Contact forces on a line: energy bounds for ABCD with masses 2 : 6 : 1 : 1

Particles on a continuous line, at zero total momentum, have H = Σpᵢ²/2mᵢ − Σgᵢⱼ δ(xᵢ − xⱼ), with ħ = 1, masses m_A = 2, m_B = 6, m_C = 1 and m_D = 1, and couplings g_AB = 3, g_AC = 2, g_AD = 1, g_BC = 2, g_BD = 1 and g_CD = 0. Bound the bottom E of the spectrum of ABCD, and test its stability.

Bounds given as decimals are rounded outwards (lower ones down, upper ones up), and decimal values of ε down. Percentages come from the printed numbers.

Pairs. If the kinetic energy is shared out as Σaᵢⱼpᵢⱼ², with pᵢⱼ conjugate to xᵢ − xⱼ, each attractive pair contributes at least −g²/4a. With μ the reduced mass, the naive a = 1/(6μ) drops the pairs' overall motion, and Hall and Post's a = (mᵢ + mⱼ)/(2μΣm) does not. Their optimized version also mixes spectators' momenta into each pᵢⱼ (particles are numbered alphabetically). Percentages are gaps to the best upper bound, relative to its size.
The attractive pairs AB, AC, AD, BC and BD get a = (1/9, 1/4, 1/4, 7/36, 7/36) and E ≥ −81/4 − 4 − 1 − 36/7 − 9/7 = −887/28 (133%), or a = (4/15, 9/40, 9/40, 49/120, 49/120) and E ≥ −135/16 − 40/9 − 10/9 − 120/49 − 30/49 ≥ −17.06 (25%). With p₁₂ = (p₁ − p₂)/2 − (1/6)p₃ − (9/44)p₄, p₁₃ = (p₁ − p₃)/2 + (109/394)p₂ + (53/197)p₄, p₁₄ = (p₁ − p₄)/2 + (481/1148)p₂ + (69/164)p₃, p₂₃ = (p₂ − p₃)/2 + (131/350)p₁ + (19/50)p₄ and p₂₄ = (p₂ − p₄)/2 + (254/547)p₁ + (505/1094)p₃, the shares can be a = (0.3079, 0.3559, 0.3035, 0.3339, 0.2951), rounded down, and E ≥ −14.79 (8.6%).

Orderings. Cut space into the orderings of the particles, and split each contact's g into shares y and y′ for the two orderings that meet there. In one ordering, give the particles numbers u that step up by y from left to right. Completing the squares |∂ᵢΨ + 2mᵢuᵢΨ|², with Σmu shifted to 0, absorbs those shares and leaves the energy ε = −2[Σmu² − (Σmu)²/Σm], so E ≥ min ε. One choice is y = g/2. Another is Barta's, 2mᵢuᵢ = −∂ᵢ ln ψ for ψ = exp(−Σκᵢⱼ|xᵢ − xⱼ|) with κ = μg, and then ε is ψ's local energy. Mirror images are counted together.
Here κ = 9/2 (AB), 4/3 (AC), 2/3 (AD), 12/7 (BC), 6/7 (BD) and 0 (CD).
ordering | ε for y = g/2 | 2mu from ψ | its ε
ABCD | −64/5 | −13/2, 27/14, 64/21, 32/21 | −16.68
ABDC | −46/5 | −13/2, 27/14, 32/21, 64/21 | −16.68
ACBD | −289/20 | −13/2, −8/21, 75/14, 32/21 | −14.19
ACDB | −34/5 | −13/2, −8/21, −4/21, 99/14 | −14.83
ADBC | −121/20 | −13/2, −4/21, 51/14, 64/21 | −16.34
ADCB | −8 | −13/2, −4/21, −8/21, 99/14 | −14.83
BACD | −106/5 | −99/14, 5/2, 64/21, 32/21 | −11.54
BADC | −76/5 | −99/14, 5/2, 32/21, 64/21 | −11.54
BCAD | −77/4 | −99/14, 8/21, 31/6, 32/21 | −12.08
BDAC | −169/20 | −99/14, 4/21, 23/6, 64/21 | −12.51
CABD | −17 | −64/21, −23/6, 75/14, 32/21 | −11.88
CBAD | −79/5 | −64/21, −51/14, 31/6, 32/21 | −13.59
Halving is limited by BACD, where u = (0, 3/2, 5/2, 5/2) and E ≥ −2[17 − 8²/10] = −106/5 (56%). Barta's choice is limited by ABCD, and gives E ≥ −16.68 (22%).

Best shares. Maximizing min ε, with y + y′ ≥ g at each contact, is a convex problem, whose solution is rounded here. The last column compares its multipliers with the orderings' probabilities in the best one-term trial state, each rounded so that they add up to 1.
ordering | y | ε | probability
ABCD | 1.593, 1.252, −0.65 | −13.66 | 0.142 / 0.130
ABDC | 1.589, 0.607, 0.65 | −13.66 | 0.075 / 0.067
ACBD | 1.265, 0.748, 0.347 | −13.65 | 0.087 / 0.086
ACDB | 1.293, 0.174, 0.653 | −13.66 | 0.020 / 0.019
ADBC | 1.362, 0.393, 1.133 | −13.67 | 0.052 / 0.046
ADCB | 1.422, −0.174, 0.867 | −13.66 | 0.021 / 0.020
BACD | 1.407, 0.812, −0.741 | −13.66 | 0.106 / 0.111
BADC | 1.411, 0.064, 0.741 | −13.66 | 0.056 / 0.057
BCAD | 0.78, 1.188, −0.422 | −13.65 | 0.070 / 0.076
BDAC | 0.63, 0.936, 0.707 | −13.66 | 0.037 / 0.038
CABD | 0.735, 1.441, 0.37 | −13.66 | 0.161 / 0.171
CBAD | 1.22, 1.559, −0.362 | −13.65 | 0.173 / 0.179
So E ≥ −13.67, and with six decimals in y, E ≥ −13.653 (0.26%, 0.1 s).

Upper bounds. The state exp(−Σ c × gap between neighbours) is continuous if each rate c depends only on the two groups that the gap separates, and an ordering then has weight Π1/c, as does its mirror image.
Barta's ψ has c = 13/2 (A|BCD), 99/14 (B|ACD), 64/21 (C|ABD), 32/21 (D|ABC), 32/7 (AB|CD), 289/42 (AC|BD) and 281/42 (AD|BC), and the weighted mean of its unrounded ε gives E ≤ −13.55. Rates (6.2, 7.3, 3.1, 1.6, 4.6, 7, 6.7) give −13.596, and a sum of six such terms gives −13.618 (4.5 s).

Result. The same method bounds the fragments, whose energies are the break-up thresholds. For the whole cluster, −13.653 ≤ E ≤ −13.618. The thresholds obey E(ABC) ≥ −12.120, E(ABD) ≥ −8.251, E(CD) + E(AB) ≥ −6.750 and E(BCD) ≥ −2.150, and the rest are no lower than the last, so ABCD is stable by at least 1.4.